When do the charges 9 and −10 bind the state (1,2,0)?

An electron in ℝ³ has H = −½Δ − 9/r_A + 10/r_B in atomic units, with A and B fixed R apart. In ξ = (r_A+r_B)/R and η = (r_B−r_A)/R, that state has axial angular momentum m = 0, one node in ξ and 2 nodes in η. We enclose the critical distance R* beyond which its energy E is negative.

Bounds are rounded outwards (lower ones down, upper ones up). Gaps and percentages come from the printed bounds, and the last table's shares are rounded down.

Far apart it is A's n = 4 parabolic state with n₁ = 1 and n₂ = 2, and E ≈ −81/32 + 10/R + 20/(3R²), whose first two terms cancel at R = 320/81. By scaling, a level once bound stays so as R grows. At zero energy, 2r_Ar_B·H splits into X = −∂(ξ²−1)∂ + Rξ and Y = −∂(1−η²)∂ − 19Rη. The state is bound exactly when X's second eigenvalue α and Y's third β have α + β < 0.
Put κ² = 2R and x = κ(ξ−1). Expand in Laguerre functions, f = e^(−x/2) Σ cₖLₖ(x). X is the diagonal κ(2k+1) + κ²/2 + ¼, plus D†D with D = x d/dx + ½. D†D is a sum of squares, Σ ¼[k·cₖ₋₁ − (k+1)cₖ₊₁]². On series Σ (2l+1)uₗPₗ(η) of Legendre polynomials, Y has the form Σ [(2l+1)(l²+l−19R)uₗ² + 19R(l+1)(uₗ−uₗ₊₁)²]. Dropping squares lowers every eigenvalue, setting coefficients to zero raises it, and the negative pivots of Gaussian elimination count a form's negative eigenvalues. Forms are shown rounded, but their pivots come from the exact ones.

Take κ = 2.6, so R = 3.38, and drop the squares that reach k ≥ 4 or l ≥ 10. X − 12 leaves a tail ≥ 15.0 and
−5.77c₀² − 0.57c₁² + 4.63c₂² + 9.83c₃² + 0.25c₁² + 0.25(c₀ − 2c₂)² + 0.25(2c₁ − 3c₃)²,
with the pivots −5.52 (c₀), 0.680 (c₁), 5.68 (c₂), 8.77 (c₃), so α ≥ 12. Y + 12 leaves a tail ≥ 57.7 and this matrix:
l | diagonal | to l+1 | pivot
0 | 12 | −64.22 | 12.0
1 | 42 | −128.4 | −302
2 | 90 | −192.7 | 145
3 | 168 | −256.9 | −88.5
4 | 288 | −321.1 | 1033
5 | 462 | −385.3 | 362
6 | 702 | −449.5 | 292
7 | 1020 | −513.8 | 328
8 | 1428 | −578.0 | 624
9 | 1296 | – | 760
With 2 negative pivots, β ≥ −12, so R* ≥ 3.38.

Take κ = 2.7, so R = 3.645, and zero the coefficients with k ≥ 4 or l ≥ 10. X − 14 leaves the form
−7.405c₀² − 2.005c₁² + 3.395c₂² + 8.795c₃² + 0.25c₁² + 0.25(c₀ − 2c₂)² + 0.25(2c₁ − 3c₃)² + 0.25(3c₂)² + 0.25(4c₃)²,
with the pivots −7.16 (c₀), −0.755 (c₁), 6.68 (c₂), 18.0 (c₃), so α < 14. Y + 14 leaves this matrix:
l | diagonal | to l+1 | pivot
0 | 14 | −69.26 | 14.0
1 | 48 | −138.5 | −295
2 | 100 | −207.8 | 165
3 | 182 | −277.0 | −79.4
4 | 306 | −346.3 | 1272
5 | 484 | −415.5 | 390
6 | 728 | −484.8 | 285
7 | 1050 | −554.0 | 225
8 | 1462 | −623.3 | 99.9
9 | 1976 | – | −1913
With 3 negative pivots, β < −14, so R* < 3.645.

With R tuned, longer cuts close in on R*:
Laguerre terms | Legendre terms | R* ≥ | R* < | gap/R* | time
3 | 4 | 1.41 | none | – | 4 ms
3 | 6 | 2.75 | 7.50 | 135% | 5 ms
3 | 8 | 3.16 | 3.69 | 15% | 8 ms
4 | 10 | 3.510 | 3.530 | 0.57% | 6 ms
6 | 12 | 3.52561 | 3.52596 | 0.0099% | 8 ms
9 | 14 | 3.525879 | 3.525898 | 0.00054% | 10 ms
13 | 14 | 3.52589391 | 3.52589414 | 6.5×10⁻⁶% | 10 ms
The estimate 320/81 was 12% too large.

Past 3.53, separation at E < 0 encloses the energy:
R | E | share of −81/32, at least | large-R series
3.9 | [−0.120, −0.119] | 4.7% | 0.471
4.6 | [−0.372, −0.371] | 14% | −0.0423
5.6 | [−0.696, −0.695] | 27% | −0.533
7.1 | [−1.06, −1.05] | 41% | −0.991
11 | [−1.59, −1.58] | 62% | −1.57
18 | [−1.96, −1.95] | 77% | −1.96